Twelve spin-polarized electrons on Haldane's sphere at 2l = 26 with Coulomb repulsion in the n = 1 level

N = 12 spin-polarized electrons share the 27 orbitals of one Landau level on a sphere, a finite shell with l = 13. That is the value 2l = (5/2) N − 4 of Jain's ν = 2/5 state. With n_m the number of pairs of angular momentum 2l − m (m odd), and Haldane's pseudopotentials V_m as coefficients,
H = 0.4602 n₁ + 0.3595 n₃ + 0.2699 n₅ + 0.2297 n₇ + 0.2058 n₉ + 0.1898 n₁₁ + 0.1785 n₁₃ + 0.1702 n₁₅ + 0.1641 n₁₇ + 0.1596 n₁₉ + 0.1564 n₂₁ + 0.1543 n₂₃ + 0.1532 n₂₅.
These are the rounded values for 1/r (in units of e²/εℓ) in the n = 1 Landau level, with r the chord in magnetic lengths ℓ and radius √12. There is no neutralizing background. Bound the ground-state energy E.

Bounds are rounded outwards (lower ones down, upper ones up), and the certificate's constant down. Gaps come from the printed numbers, and the shares of the excess are rounded to sum to 100%.

The 13 numbers n_m ≥ 0 sum to 66. Spread evenly over the pair states they give 17.210, the mean energy of all 1.7×10⁷ states. The occupations 110000000111111110000000011 of the L_z orbitals give E ≤ 16.387. An unrestricted determinant (0.2 s) gives E ≤ 16.329. The best vector in 332,578 occupation states (80 s) gives E ≤ 16.193. Gaps to the best upper bound are given as shares of the 1.017 gained below that mean.

Minimizing ⟨H⟩ over mean n_m, under conditions that every state obeys, bounds E from below. The rank-k density multipole has the square G_k = 12 + 2 Σ R_k(m) n_m ≥ 0, where the 6j symbol in R_k(m) = 27(−1)^m{13 13 26−m; 13 13 k} makes it a polynomial in x = (26 − m)(27 − m)/364 − 1: R₁ = x, R₂ = (1092 x² + 3 x − 364)/725.
With G₁ alone, the minimum 14.113 has n₇ = 822/37 and n₉ ≈ 43.78, where R₁ ≈ 0.044, −0.159 and G₁ = 0. Dually, with rounded multipliers, every V_m ≥ 0.2245 + 0.1176 R₁, and Σ R_k n_m ≥ −6, so E ≥ 66·0.2245 − 6·0.1176 ≥ 14.111.
With G₁ and G₂ alone, the minimum 15.287 has n₅ ≈ 33.17, n₇ ≈ 17.06 and n₂₅ ≈ 15.77, where R₂ ≈ −0.392, −0.499, 0.984 and G₁ = G₂ = 0. Dually, again with rounded multipliers, every V_m ≥ 0.2504 + 0.1523 R₁ + 0.0550 R₂, so E ≥ 66·0.2504 − 6·0.2073 ≥ 15.282.
With G₁, …, G₃ alone, the minimum 15.866 has n₁ ≈ 4.50, n₅ ≈ 34.01, n₁₅ ≈ 17.39 and n₁₇ ≈ 10.11, where R₃ ≈ 0.049, −0.364, 0.314, 0.068 and G₁ = G₂ = G₃ = 0.
With G₁, …, G₄ alone, the minimum 15.883 has n₁ ≈ 4.81, n₅ ≈ 32.59, n₇ ≈ 0.775, n₁₅ ≈ 25.43 and n₂₅ ≈ 2.39, where R₄ ≈ −0.256, 0.111, 0.370, −0.430, 0.945 and G₁ = G₂ = G₃ = G₄ = 0.
Each row gives the bound, and the multipole that its minimum violates most, both from unrounded n_m.
conditions | E ≥ | gap | worst multipole | time
G_k, k ≤ 1 | 14.113 | 205% | G₂ = −51 | <1 ms
G_k, k ≤ 2 | 15.287 | 89% | G₃ = −45 | <1 ms
G_k, k ≤ 3 | 15.866 | 32% | G₇ = −18 | 1 ms
G_k, k ≤ 4 | 15.883 | 30% | G₇ = −27 | 2 ms
G_k, k ≤ 5 | 15.883 | 30% | G₇ = −27 | 2 ms
G_k, k ≤ 6 | 15.883 | 30% | G₇ = −27 | 2 ms
G_k, k ≤ 8 | 15.907 | 28% | G₁₄ = −14 | 3 ms
G_k, k ≤ 10 | 15.918 | 27% | G₁₄ = −14 | 5 ms
G_k, k ≤ 12 | 15.918 | 27% | G₁₄ = −14 | 6 ms
G_k, k ≤ 16 | 15.934 | 25% | all ≥ 0 | 10 ms
Onsager's choice, subtracting the potential's own multipole expansion, gives 14.695 (gap 147%).

A rounded certificate for the full linear program subtracts
0.0957 G₁ + 0.0485 G₂ + 0.0142 G₃ + 0.0033 G₆ + 0.0036 G₇ + 0.0015 G₈ + 0.0012 G₁₃ + 0.0034 G₁₄ + 0.0037 G₁₅ + 0.0017 G₁₆
from H, leaving the constant −2.12160 and pair energies ≥ 0.27344. So E ≥ 66·0.27344 − 2.12160 ≥ 15.925. The best trial state's excess of 0.268 over that sits, by unrounded values, in G₂ (19%), G₃ (18%), n₃ (13%), G₇ (9%), G₆ (9%) and G₁₄ (9%), with the other 23% in smaller terms. The unrounded certificate, which isn't printed, proves the stronger 15.934.

For cubic O, O†O + OO† has no three-body part, so it constrains the n_m too. Its positivity for O = a†a†a† (T1: 35 blocks up to 5×5, 70 ms) gives 16.014 (gap 18%). Adding O = a†a†a (T2: 39 blocks up to 13×13, 0.2 s) gives 16.116 (gap 7.6%). In all, 16.116 ≤ E ≤ 16.193, with the lower bound from the run with T2, whose own certificate isn't printed.

The mean n_m for m ≤ 19 at each optimum, and the structure factor from all the unrounded n_m (uncertified):
m | x | spread evenly | linear program | + T1, T2 | best trial
1 | 0.79 | 9.59 | 6.20 | 6.35 | 6.48
3 | 0.52 | 8.84 | 0 | 4.42 | 5.94
5 | 0.27 | 8.09 | 24.12 | 13.64 | 10.31
7 | 0.04 | 7.33 | 5.51 | 9.83 | 10.20
9 | −0.16 | 6.58 | 6.67 | 7.25 | 8.60
11 | −0.34 | 5.83 | 2.66 | 5.21 | 5.96
13 | −0.50 | 5.08 | 0.62 | 3.92 | 4.06
15 | −0.64 | 4.32 | 6.55 | 3.54 | 2.97
17 | −0.75 | 3.57 | 5.52 | 3.45 | 2.78
19 | −0.85 | 2.82 | 6.87 | 3.10 | 2.86
G_k/12 for k = 1, …, 12, linear program: 0, 0, 0, 1.03, 2.61, 0, 0, 0, 0.46, 1.93, 1.83, 1.18.
+ T1, T2: 0.00, 0.05, 0.18, 1.50, 1.08, 0.53, 0.34, 0.51, 0.79, 1.04, 1.01, 0.82.
Best trial: 0.00, 0.09, 0.28, 1.58, 0.64, 0.59, 0.59, 0.68, 0.74, 0.82, 0.80, 0.76.

Adding ⟨H⟩ ≤ 16.193 and extremizing each quantity proves that every ground state has 3.34 ≤ ⟨n₁⟩ ≤ 8.12, 2.35 ≤ ⟨n₃⟩ ≤ 11.84, 3.82 ≤ ⟨G₄⟩ ≤ 25.80 and G₁ ≤ 0.820. As L(L + 1) = 182 G₁, its angular momentum is L ≤ 11, out of a possible 90.